Kambe's coupling scheme for a Heisenberg magnet on a graph of five sites and eight bonds

Site i has spin sᵢ and spin vector Sᵢ (ħ = 1). Find the lowest eigenvalue E₀, and the fields h at which the magnetization jumps when −hΣᵢ Sᵢᶻ is added, for
  (a) H = S₁·S₄ + S₁·S₅ + 4S₂·S₃ + S₂·S₄ + S₂·S₅ + S₃·S₄ + S₃·S₅ + 2S₄·S₅, with all spins 1/2
  (b) H = S₁·S₄ + S₁·S₅ − 2S₂·S₃ + S₂·S₄ + S₂·S₅ + S₃·S₄ + S₃·S₅ − S₄·S₅, with all spins 3/2
  (c) H = 3S₁·S₄ + 3S₁·S₅ − 2S₂·S₃ + 3S₂·S₄ + 3S₂·S₅ + 3S₃·S₄ + 3S₃·S₅ + 3S₄·S₅, with all spins 1/2
  (d) H = S₁·S₄ + S₁·S₅ + 6S₂·S₃ + S₂·S₄ + S₂·S₅ + S₃·S₄ + S₃·S₅ + 2S₄·S₅, with spin 1/2 on sites 1, 4 and 5; 1 on sites 2 and 3

(a) Let A = S₂ + S₃, B = S₁ + A, C = S₄ + S₅, S = B + C. Then
  H = 4S₂·S₃ + 2S₄·S₅ + B·C = 2A² − (1/2)B² + (1/2)C² + (1/2)S² − 9/2.
These squares commute, a group of spin p has the square p(p + 1), and only the triangle rule ties their spins. For each spin of each group, keep the least sum of the terms within it, with the spins of its two parts that reach it:
  For A, spin 0 gives 0; 1 gives 4
  For B, spin 1/2 from (1/2, 0) gives −3/8; 3/2 from (1/2, 1) gives 4 − 15/8 = 17/8
  For C, spin 0 gives 0; 1 gives 1
  For S, spin 1/2 from (1/2, 0) gives −3/8 + 3/8 = 0; 3/2 from (1/2, 1) gives −3/8 + 1 + 15/8 = 5/2; 5/2 from (3/2, 1) gives 17/8 + 1 + 35/8 = 15/2

So E₀ = −9/2, at total spin 1/2. Minimizing each square separately would give −6, 33% too low. The slopes of the lower convex hull of the last line are the fields: the magnetization jumps to 3/2 at h = 5/2 and to 5/2 at h = 5.

(b) With the same groups,
  H = −2S₂·S₃ − S₄·S₅ + B·C = −A² − (1/2)B² − C² + (1/2)S² + 45/4.
The least partial sums are
  For A, spin 0 gives 0; 1 gives −2; 2 gives −6; 3 gives −12
  For B, spin 1/2 from (3/2, 2) gives −6 − 3/8 = −51/8; 3/2 from (3/2, 3) gives −12 − 15/8 = −111/8; 5/2 from (3/2, 3) gives −12 − 35/8 = −131/8; 7/2 from (3/2, 3) gives −12 − 63/8 = −159/8; 9/2 from (3/2, 3) gives −12 − 99/8 = −195/8
  For C, spin 0 gives 0; 1 gives −2; 2 gives −6; 3 gives −12
  For S, spin 1/2 from (7/2, 3) gives −159/8 − 12 + 3/8 = −63/2; 3/2 from (9/2, 3) gives −195/8 − 12 + 15/8 = −69/2; 5/2 from (9/2, 3) gives −195/8 − 12 + 35/8 = −32; 7/2 from (9/2, 3) gives −195/8 − 12 + 63/8 = −57/2; 9/2 from (9/2, 3) gives −195/8 − 12 + 99/8 = −24; 11/2 from (9/2, 3) gives −195/8 − 12 + 143/8 = −37/2; 13/2 from (9/2, 3) gives −195/8 − 12 + 195/8 = −12; 15/2 from (9/2, 3) gives −195/8 − 12 + 255/8 = −9/2

So E₀ = −69/2 + 45/4 = −93/4, at total spin 3/2. Minimizing each square separately would give −99/4, 6.5% too low. The magnetization jumps to 5/2 at h = 5/2, to 7/2 at h = 7/2, to 9/2 at h = 9/2, to 11/2 at h = 11/2, to 13/2 at h = 13/2 and to 15/2 at h = 15/2.

(c) With the same groups,
  H = −2S₂·S₃ + 3S₄·S₅ + 3B·C = −A² − (3/2)B² + (3/2)S² − 3/4.
The least partial sums are
  For A, spin 0 gives 0; 1 gives −2
  For B, spin 1/2 from (1/2, 1) gives −2 − 9/8 = −25/8; 3/2 from (1/2, 1) gives −2 − 45/8 = −61/8
  For C, spin 0 gives 0; 1 gives 0
  For S, spin 1/2 from (3/2, 1) gives −61/8 + 9/8 = −13/2; 3/2 from (3/2, 0) gives −61/8 + 45/8 = −2; 5/2 from (3/2, 1) gives −61/8 + 105/8 = 11/2

So E₀ = −13/2 − 3/4 = −29/4, at total spin 1/2. Every square is at its own optimum. The magnetization jumps to 3/2 at h = 9/2 and to 5/2 at h = 15/2.

(d) With the same groups,
  H = 6S₂·S₃ + 2S₄·S₅ + B·C = 3A² − (1/2)B² + (1/2)C² + (1/2)S² − 27/2.
The least partial sums are
  For A, spin 0 gives 0; 1 gives 6; 2 gives 18
  For B, spin 1/2 from (1/2, 0) gives −3/8; 3/2 from (1/2, 1) gives 6 − 15/8 = 33/8; 5/2 from (1/2, 2) gives 18 − 35/8 = 109/8
  For C, spin 0 gives 0; 1 gives 1
  For S, spin 1/2 from (1/2, 0) gives −3/8 + 3/8 = 0; 3/2 from (1/2, 1) gives −3/8 + 1 + 15/8 = 5/2; 5/2 from (3/2, 1) gives 33/8 + 1 + 35/8 = 19/2; 7/2 from (5/2, 1) gives 109/8 + 1 + 63/8 = 45/2

So E₀ = −27/2, at total spin 1/2. Minimizing each square separately would give −35/2, 30% too low. The magnetization jumps to 3/2 at h = 5/2, to 5/2 at h = 7 and to 7/2 at h = 13.